Replacing the long-range repulsion in a 12-dot piece of the triangular lattice by a short-range lower bound

The dots, with one orbital each, lie on a triangular grid:

   1               2
 3   4   5   6   7
       8   9  10
    11  12

The 19 nearest-neighbour bonds are 3–4–5–6–7, 8–9–10, 11–12, 1–3, 1–4, 2–7, 4–8, 5–8, 5–9, 6–9, 6–10, 7–10, 8–11, 8–12 and 9–12. The Hamiltonian is H = −t Σ hᵢⱼ + U Σ nᵢ↑nᵢ↓ + Σ Vᵢⱼnᵢnⱼ, where hᵢⱼ = Σσ (c†ᵢσ cⱼσ + h.c.) hops along a bond. Here t = 1 and U = 6, so energies are in units of t. The last sum has each pair of dots once. At r spacings apart, Vᵢⱼ is 1.6/r rounded to 0.01.

E₀ is the lowest energy of this finite extended Hubbard model with three electrons. How much of the repulsion can a short-range model keep, while staying below it as an operator?

Bounds are rounded outwards (lower ones down, upper ones up), and the uniform repulsion W is rounded down. Errors come from the printed numbers.

Up to one-body terms the repulsion is ½Σᵢⱼ Vᵢⱼnᵢnⱼ, with Vᵢᵢ = U. Some of its rows are:
dot 1: 6.00, 0.40, 1.60, 1.60, 0.92, 0.60, 0.44, 0.80, 0.60, 0.46, 0.60, 0.53
dot 2: 0.40, 6.00, 0.35, 0.44, 0.60, 0.92, 1.60, 0.46, 0.60, 0.80, 0.37, 0.44
dot 3: 1.60, 0.35, 6.00, 1.60, 0.80, 0.53, 0.40, 0.92, 0.60, 0.44, 0.80, 0.60
dot 4: 1.60, 0.44, 1.60, 6.00, 1.60, 0.80, 0.53, 1.60, 0.92, 0.60, 0.92, 0.80
dot 5: 0.92, 0.60, 0.80, 1.60, 6.00, 1.60, 0.80, 1.60, 1.60, 0.92, 0.80, 0.92
dot 6: 0.60, 0.92, 0.53, 0.80, 1.60, 6.00, 1.60, 0.92, 1.60, 1.60, 0.60, 0.80

Put xᵢ = nᵢ − ρᵢ, with ρ = (0.27, 0.08, 0.27, 0.32, 0.24, 0.3, 0.28, 0.32, 0.33, 0.26, 0.12, 0.21) rounded from the density of H's numerical ground state, so that Σxᵢ = 0; all eigenvalues below are on such neutral vectors. If V − W is positive semidefinite on them, dropping ½x·(V − W)x can only lower the energy. This is Onsager's argument, and it leaves the repulsion W and a one-body potential. The simpler model's ground state, tried in the full H, also gives an upper bound. A uniform on-site W can be as large as V's least eigenvalue, 3.769, whose charge pattern is (0.07, 0.09, 0.09, −0.35, 0.13, 0.18, −0.29, 0.42, −0.60, 0.30, −0.25, 0.19). With W = 3.76, the dropped term's mean in H's numerical ground state is spread over V's eigenvectors as follows.

eigenvalue v | ⟨x²⟩ along it | ½(v − 3.76)⟨x²⟩
3.769 | 0.2838 | 0.001
3.879 | 0.2640 | 0.016
3.996 | 0.2720 | 0.032
4.148 | 0.2117 | 0.041
4.368 | 0.2693 | 0.082
4.435 | 0.2612 | 0.088
4.616 | 0.1880 | 0.080
5.215 | 0.1951 | 0.142
5.983 | 0.1560 | 0.173
7.064 | 0.1050 | 0.173
8.200 | 0.0853 | 0.189

A small semidefinite program then chooses, for each of three ranges, a W that is positive semidefinite on neutral vectors and makes that mean nearly least, and V − W ⪰ 0 is checked exactly after rounding. The longest-ranged W is not shown. The table has each entry where some W isn't 0.

dot or pair | V | W on-site | W up to one bond
1 | 6.00 | 4.35 | 5.18
2 | 6.00 | 4.67 | 4.93
3 | 6.00 | 4.29 | 5.06
4 | 6.00 | 3.78 | 4.83
5 | 6.00 | 3.69 | 4.72
6 | 6.00 | 4.03 | 4.76
7 | 6.00 | 3.56 | 5.16
8 | 6.00 | 3.83 | 4.70
9 | 6.00 | 3.45 | 4.51
10 | 6.00 | 4.16 | 4.78
11 | 6.00 | 3.77 | 4.97
12 | 6.00 | 4.28 | 5.01
1–3 | 1.60 | 0 | 0.84
1–4 | 1.60 | 0 | 0.71
2–7 | 1.60 | 0 | 0.90
3–4 | 1.60 | 0 | 0.66
4–5 | 1.60 | 0 | 0.51
4–8 | 1.60 | 0 | 0.44
5–6 | 1.60 | 0 | 0.57
5–8 | 1.60 | 0 | 0.49
5–9 | 1.60 | 0 | 0.45
6–7 | 1.60 | 0 | 0.69
6–9 | 1.60 | 0 | 0.48
6–10 | 1.60 | 0 | 0.53
7–10 | 1.60 | 0 | 0.68
8–9 | 1.60 | 0 | 0.47
8–11 | 1.60 | 0 | 0.59
8–12 | 1.60 | 0 | 0.60
9–10 | 1.60 | 0 | 0.43
9–12 | 1.60 | 0 | 0.49
11–12 | 1.60 | 0 | 0.78

Each interacting model's energy is certified by Cholesky factorization in every spin sector, in about 0.06 s. The best determinant found gives −6.130, which is 0.251 above the last row's upper bound. Errors are measured from that bound, as shares of this correlation energy.

W | largest eigenvalue of V − W | dropped term's mean in H's state | Σ⟨nᵢ↑nᵢ↓⟩ in the simpler model | E₀ ≥ | E₀ ≤ | lower bound's error
none (Hartree) | 8.20 | 5.327 | 0.17 | −12.263 | −5.478 | 2343%
uniform on-site | 4.44 | 1.017 | 0.07 | −7.491 | −6.256 | 442%
on-site | 4.20 | 0.815 | 0.08 | −7.279 | −6.275 | 358%
up to one bond | 1.79 | 0.243 | 0.06 | −6.633 | −6.371 | 100%
up to two bonds | 0.83 | 0.075 | 0.06 | −6.458 | −6.379 | 31%
all of V | 0.00 | 0.000 | 0.06 | −6.382 | −6.381 | –

Cutting V off in the fluctuations x, while keeping the one-body potential, isn't safe. Taking U alone or U and the bonds' Vᵢⱼ as W leaves least eigenvalues of −2.23 and −2.36 in V − W, and gives energies of about −4.874 and −6.163, both above E₀.